Twelve spin-½ electrons on Haldane's sphere at 2l = 12 with V₀ and V₁ repulsion, total spin 0

N = 12 spin-½ electrons share the 13 orbitals of one Landau level on a sphere, a finite shell with l = 6. That is one flux quantum above the value 2l = N − 1 of the ferromagnetic ν = 1 state. With n_m the number of pairs of angular momentum 2l − m (spin triplets for odd m, singlets otherwise), and Haldane's pseudopotentials V_m as coefficients,
H = n₀ + 0.5 n₁.
Bound the lowest energy E with total spin S = 0.

Bounds are rounded outwards (lower ones down, upper ones up), and the certificate's constant down. Gaps come from the printed numbers, and the shares of the excess are rounded to sum to 100%.

The 13 numbers n_m ≥ 0 sum to 66, of which S(S + 1)/2 + 3N(N − 2)/8 = 45 are triplets. Spread evenly over the pair states they give 12.40, the mean energy of all 736,164 states with S = S_z = 0. The best S = 0 vector in 116,546 occupation states (18 s) gives E ≤ 8.19. Gaps to the upper bound are given as shares of the 4.21 gained below that mean.

Minimizing ⟨H⟩ over mean n_m, under conditions that every state obeys, bounds E from below. The rank-k density multipole has the square G_k = 12 + 2 Σ R_k(m) n_m ≥ 0, where the 6j symbol in R_k(m) = 13(−1)^m{6 6 12−m; 6 6 k} makes it a polynomial in x = (12 − m)(13 − m)/84 − 1: R₁ = x, R₂ = (84 x² + x − 28)/55. The spin density gives G′_k = 36 + 2 (Σ_triplet − 3 Σ_singlet) R_k n_m ≥ 0.
The G_k with k ≤ 1 leave the bound at the trivial 0.
With G₁ and G₂ alone, the minimum 1.08 has n₁ = 198/91, n₂ = 21, n₃ = 375/14 and n₁₁ = 417/26, where R₂ ≈ 0, −0.357, −0.500, 0.929 and G₁ = G₂ = 0.
With G₁, …, G₃ alone, the minimum 5.26 has n₀ ≈ 5.26, n₂ ≈ 15.74, n₃ ≈ 21.85, n₇ ≈ 13.53 and n₉ ≈ 9.62, where R₃ ≈ 0.393, −0.429, −0.143, 0.325, −0.269 and G₁ = G₂ = G₃ = 0.
Each row gives the bound, and the multipole that its minimum violates most (relative to its constant term), both from unrounded n_m.
conditions | E ≥ | gap | worst multipole | time
G_k, k ≤ 1 | 0.00 | 195% | G₂ = −48 | <1 ms
G_k, k ≤ 2 | 1.08 | 169% | G₃ = −43 | <1 ms
G_k, k ≤ 3 | 5.26 | 70% | G′₁ = −51 | 1 ms
G_k, k ≤ 4 | 5.26 | 70% | G′₁ = −51 | 1 ms
G_k, k ≤ 5 | 5.26 | 70% | G′₁ = −51 | 2 ms
G_k, k ≤ 6 | 5.26 | 70% | G′₁ = −51 | 3 ms
G_k, k ≤ 8 | 5.26 | 70% | G′₁ = −51 | 3 ms
G_k, k ≤ 10 | 5.26 | 70% | G′₁ = −51 | 4 ms
G_k, k ≤ 12 | 5.42 | 66% | G′₁ = −52 | 5 ms
all G_k, G′_k | 6.10 | 50% | all ≥ 0 | 10 ms

A rounded certificate for the full linear program subtracts
0.2844 G₁ + 0.2523 G₂ + 0.1201 G₃ + 0.0027 G₇ + 0.0123 G′₁ + 0.0044 G′₆ + 0.0161 G′₇ + 0.0945 (triplets − 45)
from H, leaving the constant −4.8423 and pair energies ≥ 0.1657. So E ≥ 66·0.1657 − 4.8423 ≥ 6.09. The best trial state's excess of 2.10 over that sits, by unrounded values, in G₃ (29%), G₂ (19%), n₄ (17%), G′₇ (9%), G′₁ (7%) and n₁₁ (6%), with the other 13% in smaller terms. The unrounded certificate, which isn't printed, proves the stronger 6.10.

For cubic O, O†O + OO† has no three-body part, so it constrains the n_m too. Its positivity for O = a†a†a† (T1: 30 blocks up to 4×4, 50 ms) gives 6.88 (gap 31%). Adding O = a†a†a (T2: 36 blocks up to 13×13, 0.1 s) gives 7.61 (gap 14%). In all, 7.61 ≤ E ≤ 8.19, with the lower bound from the run with T2, whose own certificate isn't printed.

The mean n_m for m ≤ 9 at each optimum, and the structure factor from all the unrounded n_m (uncertified):
m | x | spread evenly | linear program | + T1, T2 | best trial
0 | 0.86 | 5.77 | 3.31 | 3.23 | 3.95
1 | 0.57 | 13.27 | 5.59 | 8.77 | 8.48
2 | 0.31 | 4.85 | 12.79 | 9.62 | 7.93
3 | 0.07 | 10.96 | 19.22 | 13.57 | 14.38
4 | −0.14 | 3.92 | 0 | 3.12 | 3.55
5 | −0.33 | 8.65 | 2.38 | 8.11 | 8.36
6 | −0.50 | 3.00 | 0 | 1.62 | 2.25
7 | −0.64 | 6.35 | 11.65 | 7.94 | 7.09
8 | −0.76 | 2.08 | 4.64 | 1.99 | 1.94
9 | −0.86 | 4.04 | 6.16 | 5.22 | 4.89
G_k/12 for k = 1, …, 12, linear program: 0, 0, 0, 0.58, 3.15, 0.90, 0, 0.70, 0.53, 0.59, 0.16, 0.62.
+ T1, T2: 0.00, 0.07, 0.27, 0.86, 1.50, 0.89, 0.72, 0.63, 0.61, 0.53, 0.37, 0.56.
Best trial: 0.00, 0.13, 0.42, 1.09, 1.32, 0.83, 0.61, 0.54, 0.57, 0.58, 0.49, 0.54.

The same conditions, spin by spin:
S | E ≥ | E ≤
0 | 7.61 | 8.19
1 | 7.68 | 8.40
2 | 7.82 | 8.56
3 | 8.03 | 8.71
4 | 8.31 | 8.91
5 | 8.66 | 9.17
6 | 9.21 | 9.74
The ground state must have S ≤ 3. A Zeeman term −B S_z forces S = 6 when B > 1.08, and can't when 0 ≤ B < 0.17.